Two strictly correlated electrons in an exponential dot with a power-law core

In the continuous plane, two electrons have a density ρ that is the sum of a part ∝ (1 + r²/4)⁻⁵, holding 0.5, and a part ∝ exp(−2r/3), holding 1.5. Pairs at distance d repel with w = 1/d. V is the least mean repulsion of any plan, a joint distribution of the two positions with density ρ.

Bounds on the repulsion are rounded outwards (lower ones down, upper ones up). Gaps come from the printed numbers.

The distance is at most r₁ + r₂, with equality on opposite sides of the centre. Its mean is therefore at most ∫rρ ≈ 0.5·0.9817 + 1.5·3 ≈ 4.991, and as w is falling and convex, V ≥ w(∫rρ) ≥ 0.200. Placing the second electron at −r₁ gives V ≤ ∫ρ/(4r) ≤ 0.465. Convexity also makes it best to match small radii with large ones, since swapping partners brings two distances closer together whenever one pair has both larger radii. With N(r) the mean number within r, the optimal plan has N(r₁) = t and N(r₂) = 2 − t, for t uniform in (0, 1). The two radii meet at r = 1.89.

To bound its energy, cut t into K equal slices. Since w is convex, a pair's mean repulsion in a slice is at least w at its mean distance (Jensen), and at most the chord of w there, drawn across all distances that the positions' ranges allow (w at the least, if they are unbounded). For K = 5, with the chords from unrounded radii:
t | inner radius | outer radius | mean distance | repulsion ≥ | ≤
0 to 0.2 | 0 to 0.541 | 5.29 to ∞ | 0.348 + 7.12 | 0.1339 | 0.1892
0.2 to 0.4 | 0.541 to 0.837 | 3.91 to 5.29 | 0.6910 + 4.528 | 0.1916 | 0.1965
0.4 to 0.6 | 0.837 to 1.14 | 3.05 to 3.91 | 0.9837 + 3.455 | 0.2252 | 0.2292
0.6 to 0.8 | 1.14 to 1.48 | 2.40 to 3.05 | 1.301 + 2.713 | 0.2491 | 0.2529
0.8 to 1 | 1.48 to 1.89 | 1.89 to 2.40 | 1.6767 + 2.1385 | 0.2621 | 0.2661

Averaging over the slices, with the last upper bound standing for V in gap/V:
K | V ≥ | V ≤ | gap/V | time
1 | 0.200 | 0.529 | 154% | <0.01 s
2 | 0.208 | 0.283 | 35% | 0.02 s
5 | 0.21238 | 0.22678 | 6.7% | 0.01 s
20 | 0.21349 | 0.21506 | 0.73% | 0.05 s
100 | 0.213633 | 0.213787 | 0.072% | 0.2 s
500 | 0.2136473 | 0.2136656 | 0.0086% | 0.9 s

The dual certificate is the Kantorovich potential u, with u′(r) = w′(r + f), where f is the partner's radius, and u(∞) = 0. Then u(r₁) + u(r₂) − w(d) is greatest on the plan, where it equals 0.434, so V = ∫ρu − 0.434. Uncertified values:
r | N(r) | f | w(r + f) | u(r) | u(f)
0.11 | 0.010 | 10.7 | 0.093 | 0.433 | 0.093
0.25 | 0.049 | 7.89 | 0.123 | 0.431 | 0.125
0.46 | 0.151 | 5.83 | 0.159 | 0.427 | 0.166
0.69 | 0.299 | 4.50 | 0.193 | 0.420 | 0.206
0.91 | 0.451 | 3.66 | 0.219 | 0.411 | 0.242
1.1 | 0.577 | 3.13 | 0.236 | 0.401 | 0.269
1.4 | 0.758 | 2.527 | 0.255 | 0.383 | 0.306
1.7 | 0.913 | 2.10 | 0.263 | 0.362 | 0.334
2 | 1.046 | 1.79 | 0.264 | 0.341 | 0.356
2.7 | 1.298 | 1.30 | 0.250 | 0.295 | 0.389
3.9 | 1.598 | 0.840 | 0.211 | 0.231 | 0.414
5.8 | 1.847 | 0.463 | 0.160 | 0.166 | 0.427